Entropy of equilibrium polymers with rings on the square lattice

Each edge of the infinite square lattice is empty (0) or carries a bond (1). A vertex has Boltzmann weight 1 with no bond, one bond, two bonds in line or two bonds at a right angle; and is otherwise forbidden. Bound κ = lim Z^(1/N), where Z sums these weights on a rectangle of N vertices, with the outgoing edges free. The entropy per vertex is ln κ.

Bounds are rounded outwards (lower ones down, upper ones up), and the gaps between them come from the printed numbers.

Let λₙ and μₙ be the growth factors of Z per row on an open strip and on a cylinder, with rows of n vertices. Building Z column by column instead uses a matrix S that is symmetric, because the weights are mirror symmetric. Rayleigh's principle for S, with half of a strip as trial vector, gives κ^(n−m) ≥ λₙ/λₘ for even m < n, and tr Sⁿ gives κⁿ ≤ μₙ for even n (Calkin–Wilf).

Each growth factor is the top eigenvalue of a transfer matrix T, in which a row stands for the n edges that lead to the next. Rows equivalent under spatial symmetry form one class. Entry (i, j) sums the weights of all rows of class j that can follow one of class i. Rows that are forbidden, or that nothing can follow, are left out.

With no vertices a row is one free edge, so λ₀ = 2.
Strip of 1, on 0, 1: T = [4 3; 3 1], so λ₁ = (5 + 3√5)/2 ≈ 5.8541.
Strip of 2, on 00, 01, 11: T = [8 12 5; 6 7 2; 5 4 1] has the characteristic factor x³ − 16x² − 34x + 15, so λ₂ ≈ 17.857.
Cylinder of 2, joined both ways round, on 00, 01, 11: T = [4 6 3; 3 4 1; 3 2 1] has the characteristic factor x³ − 9x² − 5x + 10, so μ₂ ≈ 9.4182.
Strip of 3, on 000, 001, 010, 011, 101, 111: T = [16 24 12 20 9 8; 12 13 10 12 3 3; 12 20 4 8 8 4; 10 12 4 6 3 2; 9 6 8 6 1 1; 8 6 4 4 1 1] maps (35, 22, 23, 16, 14, 11) to (1898, 1203, 1236, 866, 752, 593), so 752/14 ≤ λ₃ ≤ 1203/22. Numerically, λ₃ ≈ 54.227.
Cylinder of 3, on 000, 001, 011, 111: T = [8 18 15 4; 6 12 8 2; 5 8 5 1; 4 6 3 1] maps (26, 17, 12, 9) to (730, 474, 335, 251), so 474/17 ≤ μ₃ ≤ 730/26. Numerically, μ₃ ≈ 27.954.
Strip of 4, on 0000, 0001, 0010, 0011, 0101, 0110, 0111, 1001, 1011, 1111: T = [32 48 48 40 36 20 32 18 30 13; 24 26 38 23 21 16 19 6 11 5; 24 38 28 24 22 8 14 15 19 6; 20 23 24 17 12 8 10 6 8 3; 18 21 22 12 15 6 8 5 7 2; 20 32 16 16 12 4 8 13 12 4; 16 19 14 10 8 4 6 5 5 2; 18 12 30 12 10 13 10 2 4 2; 15 11 19 8 7 6 5 2 3 1; 13 10 12 6 4 4 4 2 2 1] maps (41, 26, 27, 19, 17, 19, 13, 17, 12, 9) to (6807, 4310, 4429, 3100, 2766, 3173, 2171, 2735, 1943, 1494), so 2735/17 ≤ λ₄ ≤ 2171/13. Numerically, λ₄ ≈ 164.75.
Cylinder of 4, on 0000, 0001, 0011, 0101, 0111, 1111: T = [16 48 40 18 32 7; 12 33 24 11 17 3; 10 24 17 6 10 2; 9 22 12 8 8 1; 8 17 10 4 6 1; 7 12 8 2 4 1] maps (37, 24, 17, 15, 12, 9) to (3141, 2040, 1463, 1290, 1015, 770), so 1015/12 ≤ μ₄ ≤ 1463/17. Numerically, μ₄ ≈ 85.227.

Each eigenvalue lies between a Rayleigh quotient and the largest ratio (Tv)ᵢ/vᵢ of a positive vector (Collatz–Wielandt), and what follows uses those enclosures unrounded, or the exact values. The table takes the best m, and gives the least gap so far in ln κ over the entropy, Δ ≈ 1.11 per vertex.
n | m | κ ≥ | κ ≤ | gap/Δ | time
1 | 0 | 2.9270 | – | – | <0.01 s
2 | 0 | 2.9880 | 3.0690 | 2.4% | <0.01 s
3 | 2 | 3.0367 | – | 0.95% | <0.01 s
4 | 2 | 3.03745 | 3.03840 | 0.028% | <0.01 s
5 | 4 | 3.03802 | – | 0.011% | <0.01 s
6 | 4 | 3.038028 | 3.038042 | 0.00042% | <0.01 s
7 | 6 | 3.0380346 | – | 0.00022% | <0.01 s
8 | 6 | 3.03803470 | 3.03803492 | 6.5×10⁻⁶% | <0.01 s
9 | 8 | 3.03803477 | – | 4.4×10⁻⁶% | <0.01 s
10 | 8 | 3.0380347792 | 3.0380347833 | 1.2×10⁻⁷% | 0.01 s

Parity matters here: λ₂/λ₁ = 3.050 exceeds κ and μ₃^(1/3) = 3.0349 is below κ. The trial vector may also weight the states 0, 1 along each side of the strip: (3, 2) lifts √(λ₂/λ₀) from 2.98805 to 3.03718, and (3, 2) lifts √(λ₄/λ₂) from 3.0374549 to 3.0380319.

Altogether 1.1112108521 ≤ ln κ ≤ 1.1112108536. With activities exp(∓0.0001/2) for state 1, μ₁₀ gives κ ≤ 3.0379376883 and κ ≤ 3.0381318828. By convexity, with κ ≥ 3.0380347792, its share ρ of the edges obeys 0.319589 ≤ ρ ≤ 0.319622.